The band edge of a layered potential

(a) A particle on the line has H = −d²/dx² + V (ħ²/2m = 1). V is periodic, and each period has layers of widths w = (1, 1/2, 1/2, 1, 1) and heights h = (0, 2, 3, 4, 1). Enclose the bottom E₀ of the spectrum.
(b) As in (a), with h = (0, 6, 3, 4, 1).
(c) As in (a), with h = (0, 10, 3, 4, 1).

Bounds are rounded outwards (lower ones down, upper ones up), the free gap is rounded down, and the rank-one test's sum is rounded up. Percentages come from the rounded numbers as printed.

(a) The bottom belongs to a periodic function, and H ≥ V + W′ − W² for any W. The mean of V is μ = (1 + 3/2 + 4 + 1)/4 = 15/8, an upper bound. With W′ = μ − V, W passes the interfaces at 0, 15/8, 29/16, 5/4, −7/8, 0 plus a constant, so centring it gives E₀ ≥ 15/8 − (11/8)² = −1/64 > −0.016, no better than min V.

On one period −d²/dx² ≥ Δ(1 − |1⟩⟨1|), with Δ ≤ 4π²/(Σw)², the free gap, and |1⟩ the normalized constant. By Cauchy–Schwarz, H ≥ E if E < Δ and Σw/(h + Δ − E) ≤ Σw/Δ. Here π²/4 > 12/5 = Δ, and E = 11/10 passes the rank-one test: 10/13 + 5/33 + 5/43 + 10/53 + 10/23 ≤ 1.6605 ≤ 5/3. So E₀ ≥ 11/10 = 1.1.

For an upper bound let g be periodic with mean zero and g″ = V − μ, so that ∫Vg = −∫g′². At depth t in each layer, the first-order correction is
  g = 45/64 + 19t/32 − 15t²/16: ∫g′² = 421/1024, ∫g² = 5989/12288
  g = 23/64 − 41t/32 + t²/16: ∫g′² = 4801/6144, ∫g² = 4241/245760
  g = −17/64 − 39t/32 + 9t²/16: ∫g′² = 927/2048, ∫g² = 11977/81920
  g = −47/64 − 21t/32 + 17t²/16: ∫g′² = 1663/3072, ∫g² = 32057/61440
  g = −21/64 + 47t/32 − 7t²/16: ∫g′² = 3463/3072, ∫g² = 9677/61440
In all ∫g′² = 2545/768, ∫g² = 40861/30720 and ∫(V − μ)g² = 2749/12288. So 1 + (2/3)g gives E₀ ≤ 15/8 + (−2545/864 + 2749/27648)/(4 + 40861/69120) < 1.256.

So 1.100 ≤ E₀ ≤ 1.256, a gap of 24% of the depth below V's mean (0.644). Numerically (uncertified) E₀ ≈ 1.2314. On the same scale the lower bounds −0.016 and 1.100 miss it by 194% and 20%, and the upper bounds 1.875 and 1.256 by 100% and 3.8%.

(b) The mean of V is μ = (3 + 3/2 + 4 + 1)/4 = 19/8, an upper bound. With W′ = μ − V, W passes the interfaces at 0, 19/8, 9/16, 1/4, −11/8, 0 plus a constant, so centring it gives E₀ ≥ 19/8 − (15/8)² = −73/64 > −1.141, no better than min V.

Here π²/4 > 12/5 = Δ, and E = 7/6 passes the rank-one test: 30/37 + 15/217 + 15/127 + 30/157 + 30/67 ≤ 1.637 ≤ 5/3. So E₀ ≥ 7/6 > 1.166.

At depth t in each layer, the first-order correction is
  g = 57/64 + 7t/32 − 19t²/16: ∫g′² = 4327/3072, ∫g² = 27713/61440
  g = −5/64 − 69t/32 + 29t²/16: ∫g′² = 5641/6144, ∫g² = 30841/245760
  g = −45/64 − 11t/32 + 5t²/16: ∫g′² = 133/6144, ∫g² = 14327/49152
  g = −51/64 − t/32 + 13t²/16: ∫g′² = 2551/3072, ∫g² = 21377/61440
  g = −1/64 + 51t/32 − 11t²/16: ∫g′² = 3007/3072, ∫g² = 23093/61440
In all ∫g′² = 3193/768, ∫g² = 48901/30720 and ∫(V − μ)g² = −7897/20480. So 1 + (3/4)g gives E₀ ≤ 19/8 + (−15965/4096 − 71073/327680)/(4 + 146703/163840) < 1.535.

So 1.166 ≤ E₀ ≤ 1.535, a gap of 43% of the depth below V's mean (0.864). Numerically (uncertified) E₀ ≈ 1.5112. On the same scale the lower bounds −1.141 and 1.166 miss it by 307% and 40%, and the upper bounds 2.375 and 1.535 by 100% and 2.8%.

(c) The mean of V is μ = (5 + 3/2 + 4 + 1)/4 = 23/8, an upper bound. With W′ = μ − V, W passes the interfaces at 0, 23/8, −11/16, −3/4, −15/8, 0 plus a constant, so centring it gives E₀ ≥ 23/8 − (19/8)² = −177/64 > −2.766, no better than min V.

Here π²/4 > 12/5 = Δ, and E = 6/5 passes the rank-one test: 5/6 + 5/112 + 5/42 + 5/26 + 5/11 ≤ 1.644 ≤ 5/3. So E₀ ≥ 6/5 = 1.2.

At depth t in each layer, the first-order correction is
  g = 69/64 − 5t/32 − 23t²/16: ∫g′² = 9919/3072, ∫g² = 30377/61440
  g = −33/64 − 97t/32 + 57t²/16: ∫g′² = 2683/2048, ∫g² = 121729/245760
  g = −73/64 + 17t/32 + t²/16: ∫g′² = 973/6144, ∫g² = 124331/245760
  g = −55/64 + 19t/32 + 9t²/16: ∫g′² = 1477/1024, ∫g² = 15593/61440
  g = 19/64 + 55t/32 − 15t²/16: ∫g′² = 925/1024, ∫g² = 9433/12288
In all ∫g′² = 1803/256, ∫g² = 5155/2048 and ∫(V − μ)g² = 62489/61440. So 1 + (2/3)g gives E₀ ≤ 23/8 + (−601/96 + 62489/138240)/(4 + 5155/4608) < 1.741.

So 1.200 ≤ E₀ ≤ 1.741, a gap of 44% of the depth below V's mean (1.23). Numerically (uncertified) E₀ ≈ 1.6469. On the same scale the lower bounds −2.766 and 1.200 miss it by 359% and 36%, and the upper bounds 2.875 and 1.741 by 100% and 7.7%.